A one-dimensional mixture of three Bose gases with contact repulsion

Spinless particles fill an infinite line, with ħ = 1, total density 1 and pair potentials λc δ(x − x′). We bound the ground-state energy per particle, E, at λ = 0.05, 0.2, 1 and 2.

Species | Density | Mass | c with A | c with B | c with C
A (boson) | 0.1 | 1 | 4 | 2 | 2
B (boson) | 0.2 | 4 | 2 | 6 | 1
C (boson) | 0.7 | 4 | 2 | 1 | 2

Bounds on E and e(γ) are rounded outwards (lower ones down, upper ones up). Gaps come from the printed numbers.

A Lieb–Liniger gas of density n, inverse mass μ and coupling g has the energy density μn³e(γ)/2, with γ = g/(μn). Here e rises from γ at weak coupling to π²/3, and is enclosed from its integral equation, at the unrounded γ. The lowest state of any symmetry is bosonic, so this is a lower bound for any set of species that share μ and g. Split H into such pieces, where the μ's of those that hold a species add to at most its 1/mass, and the g's of those that hold a pair to at most its λc. The pieces' energies add to a lower bound.

λ | Piece | n | μ | g | γ | e(γ) ≥ | Energy
0.05 | ABC | 1 | 0.12 | 0.05 | 0.417 | 0.3136 | 0.018816
0.05 | AB | 0.3 | 0.055 | 0.05 | 3.03 | 1.359 | 0.001009
0.05 | AC | 0.8 | 0.13 | 0.05 | 0.481 | 0.3541 | 0.011784
0.05 | A | 0.1 | 0.695 | 0.05 | 0.719 | 0.4934 | 0.000171
0.05 | B | 0.2 | 0.075 | 0.2 | 13.3 | 2.501 | 0.000750
So E ≥ 0.03253.
0.2 | ABC | 1 | 0.14 | 0.2 | 1.43 | 0.8327 | 0.05829
0.2 | AB | 0.3 | 0.11 | 0.2 | 6.06 | 1.926 | 0.00286
0.2 | AC | 0.8 | 0.11 | 0.2 | 2.27 | 1.141 | 0.03213
0.2 | A | 0.1 | 0.64 | 0.2 | 3.13 | 1.384 | 0.00044
So E ≥ 0.0937. Unused coupling: BB 0.8.
1 | ABC | 1 | 0.17 | 1 | 5.88 | 1.902 | 0.1617
1 | AB | 0.3 | 0.08 | 1 | 41.7 | 2.996 | 0.0032
1 | AC | 0.8 | 0.08 | 1 | 15.6 | 2.595 | 0.0531
1 | A | 0.1 | 0.67 | 1 | 14.9 | 2.569 | 0.0009
So E ≥ 0.218. Unused coupling: BB 4.
2 | ABC | 1 | 0.21 | 2 | 9.52 | 2.275 | 0.2389
2 | AB | 0.3 | 0.04 | 1.4 | 117 | 3.179 | 0.0017
2 | AC | 0.8 | 0.04 | 2 | 62.5 | 3.089 | 0.0316
2 | A | 0.1 | 0.71 | 2.6 | 36.6 | 2.959 | 0.0011
So E ≥ 0.273. Unused coupling: AB 0.6, BB 8.6.

From above, a group of species shares one Lieb–Liniger wavefunction, with μ averaged over its particles and g over its pairs. Groups that overlap are independent, and add the mean field λc n n′ for each two of their species. Separate domains divide the line; n is then the density inside one, and its energy is weighted by its share.

λ | Group | Domain (share) | n | μ | g | γ | e(γ) ≤ | Energy
0.05 | AC | 1 (1) | 0.8 | 11/32 | 13/128 | 0.369 | 0.2829 | 0.024895
0.05 | B | 1 (1) | 0.2 | 0.25 | 0.3 | 6.00 | 1.919 | 0.001919
Mean field adds 0.009000, so E ≤ 0.03582.
0.2 | AC | 1 (1) | 0.8 | 11/32 | 13/32 | 1.48 | 0.8531 | 0.07507
0.2 | B | 1 (1) | 0.2 | 0.25 | 1.2 | 24.0 | 2.807 | 0.00281
Mean field adds 0.03600, so E ≤ 0.1139.
1 | A | 1 (0.15) | 2/3 | 1 | 4 | 6.00 | 1.919 | 0.0426
1 | BC | 2 (0.85) | 18/17 | 0.25 | 50/27 | 7.00 | 2.042 | 0.2575
So E ≤ 0.301.
2 | A | 1 (0.15) | 2/3 | 1 | 8 | 12.0 | 2.435 | 0.0541
2 | BC | 2 (0.85) | 18/17 | 0.25 | 100/27 | 14.0 | 2.531 | 0.3192
So E ≤ 0.374.

Method | λ = 0.05 | λ = 0.2 | λ = 1 | λ = 2
E ≥, pieces of one species (0.02 s per λ) | 0.01998 | 0.0529 | 0.107 | 0.124
E ≥, pieces of up to two species (0.06 s) | 0.02926 | 0.0818 | 0.180 | 0.218
E ≥, pieces of up to three species (0.07 s) | 0.03253 | 0.0937 | 0.218 | 0.273
E ≤, all independent | 0.03599 | 0.1170 | 0.428 | 0.765
E ≤, one group | 0.03750 | 0.1170 | 0.309 | 0.393
E ≤, all apart | 0.05022 | 0.1426 | 0.324 | 0.391
E ≤, best grouping | 0.03582 | 0.1139 | 0.301 | 0.374
best gap/upper bound | 9.2% | 18% | 28% | 27%